29 spin-polarized electrons in a three-dimensional parabolic dot

N = 29 spin-polarized electrons have H = Σ½(pᵢ² + rᵢ²) + ΣV(rᵢⱼ) on ℝ³, in oscillator units, with V = 1/r for each of 406 pair distances r. This is Hooke's atom with ω = 1 in atomic units. E is the ground-state energy.

Bounds are rounded outwards (lower ones down, upper ones up), and the constants in the tangent and Onsager bounds in the safe direction. Gaps come from the printed numbers.

Filling shells gives 1 × 1.5 + 3 × 2.5 + 6 × 3.5 + 10 × 4.5 + 9 × 5.5 = 124.5 for V = 0, of which 123 is internal. Keeping fractions x of the internal kinetic energy and y of the trap leaves 123√(xy).

Tangent: convexity in r² gives 1/r ≥ 3/(2 × 3.7) − r²/(2 × 3.7³). Over 406 pairs that uses 29 × 1/3.7³ ≤ 0.57253 of the trap, so E ≥ 1.5 + 123√0.42747 + 609/3.7, at least 246.51.

Pairs: give them 0.05 of the kinetic energy and 0.6 of the trap, as 0.1p²/29 + 0.6r²/58 + 1/r each. Its levels are certified to be at least 0.4227 in odd states. So E ≥ 1.5 + 123√(0.95 × 0.4) + 406 × 0.4227 ≥ 248.93. Giving them everything, as Hall and Post do, yields 230.64.

Onsager: centre a countercharge 29 on the centre of mass, ρ = 0, filling a ball of radius 3.6. Its potential is at least 43.5(1 − ρ²/38.88)/3.6, and its self-energy is 504.6/3.6. Spreading each electron in a ball of radius 3.6/∛29 costs at most 0.9∛29/3.6. As field energy is positive, ΣV + 0.621571 × ½Σρᵢ² ≥ 1 × (210.2500 − 22.2743) up to rounding, so E ≥ 1.5 + 123√0.378429 + 187.9757, at least 265.14.

From above, average the C(15, 9) determinants of least quanta at internal frequency Ω. By relative quanta q, with 1/r in units of √(Ω/2π):
q | pairs | ⟨1/r⟩ | product
1 | 1149/8 | 4/3 | 191.500
3 | 2545/16 | 1 | 159.063
5 | 339/4 | 5/6 | 70.625
7 | 297/16 | 35/48 | 13.535
The sum is 434.723, so the energy is 1.5 + 61.5(Ω + 1/Ω) + 173.429√Ω, and Ω = 0.59 gives E ≤ 275.24.

Relative to the shift 275.24 − 124.5, the gaps are 19% for the tangent, 17% for pairs and 6.7% for Onsager, so 265.14 ≤ E ≤ 275.24.

For other N:
N | free | tangent point | tangent bound | radius | Onsager | Ω | upper
14 | 48 | 3.1 | 79.38 | 3.05 | 82.47 | 0.69 | 86.43
28 | 119 | 3.65 | 233.37 | 3.55 | 250.57 | 0.6 | 260.26
30 | 130 | 3.7 | 259.90 | 3.6 | 279.97 | 0.59 | 290.50
58 | 309 | 4.4 | 738.73 | 4.3 | 818.53 | 0.5 | 842.21